Temple and Schur bounds for Fe₄ as a sulfide-bridged chain

All 4 sites are Fe³⁺ (s = 5/2). H = Σ J Sᵢ·Sⱼ over 3 bonds (model values, cm⁻¹):
J = 230 on 2–3
J = 200 on 1–2
J = 150 on 3–4
Bound E(S), the lowest energy of total spin S, and find the ground state's spin.

Bounds are rounded outwards (lower ones down, upper ones up), and the squared elements w and the terms of Schur's sum are rounded up. Errors and differences come from the printed numbers.

With S(…) summing spins, H is H₀ = 200 S(1,3)·S₂ plus V = 30 S₂·S₃ + 150 S₃·S₄. If S(1,3) and S(1,2,3) have spins a and b, H₀ has Kambe's levels ε = −100 a(a+1) + 100 b(b+1) − 875. Piece by piece,
  30 S₃·S(2,4) ≥ −30×(5/2)×(5 + 1) = −450
  120 S₃·S₄ ≥ −120×(5/2)×(5/2 + 1) = −1050
Pairs in several pieces get their full J: 120 + 30 = 150 on 3–4. So V ≥ −450 − 1050 = −1500.

By Weyl, a sector's nth level is at least its nth ε − 1500; ρ is this bound for n = 2. Its first Kambe state has ⟨H⟩ = η ≥ E, where each bond of V adds J × projection factors × the dot product of the groups it joins. V's squared elements w to other states follow from 6j symbols, and only nonzero ones are listed. Temple gives E ≥ η − Σw/(ρ − η) if η < ρ. The Schur complement gives E ≥ L if L < ρ and Σ w/(ε − 1500 − L) ≤ η − L.

S = 0, 6 multiplets: (a, b) = (5, 5/2) at ε = −3000, (4, 5/2) at −2000, (3, 5/2) at −1200, (2, 5/2) at −600, …
  η = −3000 + 30×(1/2)×(−15) + 150×(6/7)×(−35/4) = −4350, and ρ = −3500.
  To (4, 5/2) at −2000: w = (30 − 150)²×275/144 = 27500
  Temple: E ≥ −4350 − 27500/850 ≥ −4382.4.
  Schur: L = −4381.3 works, as 27500/881.3 ≤ 31.21 ≤ 31.3.

S = 1, 15 multiplets: (a, b) = (5, 5/2) at ε = −3000, (4, 3/2) at −2500, (5, 7/2) at −2300, (4, 5/2) at −2000, …
  η = −3000 + 30×(1/2)×(−15) + 150×(6/7)×(−31/4) = −29550/7, between −4221.43 and −4221.42, and ρ = −4000.
  To (4, 3/2) at −2500: w = 150²×77/54 < 32084
  To (5, 7/2) at −2300: w = 150²×75/98 < 17220
  To (4, 5/2) at −2000: w = (35×30 − 31×150)²×11/7056 < 20205
  To (4, 7/2) at −1300: w = 150²×25/2646 < 212.6
  Temple: E ≥ −4221.43 − 69721.6/221.42 ≥ −4536.4, worse than Weyl's −4500.
  Schur: L = −4363.8 works, as 32084/363.8 + 17220/563.8 + 20205/863.8 + 212.6/1563.8 ≤ 88.2 + 30.55 + 23.4 + 0.14 = 142.29 ≤ 142.37.

S = 2, 21 multiplets: (a, b) = (5, 5/2) at ε = −3000, (4, 3/2) at −2500, (5, 7/2) at −2300, (3, 1/2) at −2000, …
  η = −3000 + 30×(1/2)×(−15) + 150×(6/7)×(−23/4) = −27750/7, between −3964.29 and −3964.28, and ρ = −4000.
  To (4, 3/2) at −2500: w = 150²×11/3 = 82500
  To (5, 7/2) at −2300: w = 150²×405/196 < 46493
  To (4, 5/2) at −2000: w = (35×30 − 23×150)²×11/7056 < 8980
  To (4, 7/2) at −1300: w = 150²×5/196 < 574
  Temple fails, as η ≥ ρ.
  Schur: L = −4321.5 works, as 82500/321.5 + 46493/521.5 + 8980/821.5 + 574/1521.5 ≤ 256.61 + 89.16 + 10.94 + 0.38 = 357.09 ≤ 357.21.

S = 3, 24 multiplets: (a, b) = (5, 5/2) at ε = −3000, (4, 3/2) at −2500, (5, 7/2) at −2300, (3, 1/2) at −2000, …
  η = −3000 + 30×(1/2)×(−15) + 150×(6/7)×(−11/4) = −25050/7, between −3578.58 and −3578.57, and ρ = −4000.
  To (4, 3/2) at −2500: w = 150²×11/2 = 123750
  To (5, 7/2) at −2300: w = 150²×675/196 < 77488
  To (4, 5/2) at −2000: w = (35×30 − 11×150)²×11/7056 < 561.3
  To (4, 7/2) at −1300: w = 150²×25/588 < 956.7
  Temple fails, as η ≥ ρ.
  Schur: L = −4249.2 works, as 123750/249.2 + 77488/449.2 + 561.3/749.2 + 956.7/1449.2 ≤ 496.59 + 172.51 + 0.75 + 0.67 = 670.52 ≤ 670.62.

Diagonalization certifies −4369.1806 ≤ E(0) ≤ −4369.1805. Errors from that upper end, relative to η − E ≈ −4350 + 4369.1805 = 19.1805, with Schur and Ritz keeping the lowest Kambe states exactly:
  Weyl: ≥ −4500 (682%)
  Temple: ≥ −4382.4 (69%)
  1 state: ≥ −4381.3 (63%), ≤ −4350 (100%)
  2 states: ≥ −4369.44 (1.4%), ≤ −4368.72 (2.4%)
  3 states: ≥ −4369.1852 (0.025%), ≤ −4369.1718 (0.045%)
Second-order perturbation theory, −4350 − 27500/1000 ≈ −4377.5, is too low by 43% of η − E.

For other spins Weyl gives E(4) ≥ −4500 from (5, 5/2), E(5) ≥ −4500 from (5, 5/2), E(6) ≥ −3800 from (5, 7/2), and no less for the rest. Schur improves that to E(4) ≥ −4144.1 and E(5) ≥ −3858.1. So S = 0 is lowest, by between −4363.8 + 4369.1805 = 5.3805 and −4221.42 + 4369.1806 = 147.7606 cm⁻¹.